Quantum bond vibrations in a C₁₄H₈ skeleton with one four-membered ring, one five-membered ring and two six-membered rings

In a Su–Schrieffer–Heeger model without Coulomb terms, 14 π electrons in all, each of spin ½, move on 14 carbon atoms, bonded along 1–2–3–4–5–6–7–8–9–10–11–12–13–14–9, 1–5, 3–10, 4–7. The one-electron matrix h has −t on each of the 17 bonds, and each t is the coordinate of its own untruncated oscillator, with the potential (t − 1)²/κ and the quantum ω. In units of an unstrained bond's hopping, κ = 0.6 and ω = 0.05. Enclose the ground energy E, counted from the free oscillators' zero-point energy.

Bounds are rounded outwards (lower ones down, upper ones up), and both terms of a bond's energy are rounded so as to lower it. The tables' gaps come from the printed numbers.

At t = 1, det(x + h) = x¹⁴ − 17x¹² + 108x¹⁰ − 2x⁹ − 326x⁸ + 16x⁷ + 491x⁶ − 42x⁵ − 350x⁴ + 44x³ + 96x² − 16x − 4. The occupied Hückel levels are −2.589, −2.064, −1.596, −1.317, −1.047, −0.625, −0.385, which before rounding give −19.248. A Lewis structure that doubles 1–2, 3–4, 5–6, 7–8, 9–14, 10–11, 12–13, at t = 1.6, gives E ≤ −7·2.6 = −18.2.

At any geometry the electrons' energy is at least −tr|X|, with X = h − μ, and tr|X| ≤ tr(A + XA⁻¹X)/2 for every matrix A > 0. That is quadratic in the t's, so H lies above a set of softened harmonic oscillators. For μ = 0 and a diagonal A, each atom adds −A/2. A bond gains −ct², with c the mean of 1/A on its two atoms, and its ground energy is −c/(1 − κc) + (ω/2)(√(1 − κc) − 1).
A = 2.2, as in McClelland's bound, gives E ≥ −14·1.1 − 17(0.625 + 0.0037) = −26.0879. Better, take A = 2 on the eight atoms with two bonds and 2.4 on the six atoms with three bonds:
four bonds of type 2–2: c = 1/2, 1 − κc = 7/10, energy −0.7143 − 0.0041
eight bonds of type 2–3: c = 11/24, 1 − κc = 29/40, energy −0.6322 − 0.0038
five bonds of type 3–3: c = 5/12, 1 − κc = 3/4, energy −0.5556 − 0.0034
So E ≥ −(8·2 + 6·2.4)/2 − 4·0.7184 − 8·0.636 − 5·0.559 = −25.9566.

From above, relaxing the bonds to t = 1 + κp, with p the bond order, moves the levels to −3.41, −2.78, −2.13, −1.79, −1.46, −0.94, −0.63, at an elastic cost of 3.537. From the unrounded levels, that determinant gives E ≤ −22.725, and mixing in states with one phonon and one electron–hole pair gives E ≤ −22.751 (20 ms). The unrounded levels' HOMO–LUMO gap goes from 0.528 to 0.999. The tables give upper minus lower bound relative to the upper bound's gain over Hückel, here 3.503. The choice A = |X|, with μ at the Fermi level, makes the inequality exact at one geometry. At the relaxed one its diagonal is 1.78, 1.74, 2.08, 1.88, 1.99, 1.52, 2.04, 1.71, 2.13, 2.09, 1.81, 1.84, 1.86, 1.79. The first two rows are worked above, and each later bound is a separate certificate with a full matrix A.
A | E ≥ | gap
a number | −26.0879 | 95%
by number of bonds | −25.9566 | 92%
|X| with every t ≈ 1.34 | no bound: the oscillators are unstable | undefined
|X| at the relaxed geometry | −22.841 | 2.6%
optimized (60 ms) | −22.840 | 2.5%

At the relaxed geometry the comparison potential touches the true one and is convex, so for classical nuclei that geometry is the global minimum (to 10⁻⁶ in energy). The optimized A leaves frequencies of 0.43 to 0.87 times ω. Against the determinant it loses 0.115, 1.1% of that in the potential's minimum and 98.9% in zero-point energy, while the phonon admixture gains 0.026. Uncertified:
bonds | Hückel p | relaxed t | mean t in the lower bound
1–2 | 0.74 | 1.49 | 1.48
1–5 | 0.53 | 1.27 | 1.28
2–3 | 0.50 | 1.25 | 1.26
3–4 | 0.66 | 1.43 | 1.43
3–10 | 0.43 | 1.25 | 1.25
4–5 | 0.32 | 1.15 | 1.15
4–7 | 0.44 | 1.27 | 1.26
5–6 | 0.66 | 1.47 | 1.45
6–7 | 0.38 | 1.17 | 1.18
7–8 | 0.72 | 1.46 | 1.46
8–9 | 0.49 | 1.28 | 1.28
9–10 | 0.54 | 1.34 | 1.33
9–14 | 0.59 | 1.35 | 1.35
10–11 | 0.61 | 1.36 | 1.36
11–12 | 0.68 | 1.42 | 1.42
12–13 | 0.64 | 1.37 | 1.37
13–14 | 0.69 | 1.42 | 1.42

one change | range of relaxed t | E ≥, relaxed A | E ≥, optimized A | E ≤ | gap
ω = 0.03 | as above | −22.795 | −22.795 | −22.741 | 1.5%
ω = 0.3 | as above | −23.419 | −23.379 | −22.866 | 14%
ω = 0.5 | as above | −23.882 | −23.781 | −22.942 | 23%
ω = 1 | as above | −25.039 | −24.706 | −23.091 | 42%
κ = 0.1 | 1.03 to 1.08 | −19.844 | −19.844 | −19.825 | 3.3%
κ = 0.2 | 1.06 to 1.15 | −20.441 | −20.440 | −20.405 | 3.0%
κ = 0.3 | 1.08 to 1.23 | −21.039 | −21.038 | −20.987 | 2.9%
κ = 1.2 | 1.23 to 2.05 | unstable | −26.499 | −26.356 | 2.0%
κ = 1.5 | 1.27 to 2.34 | unstable | −28.361 | −28.193 | 1.9%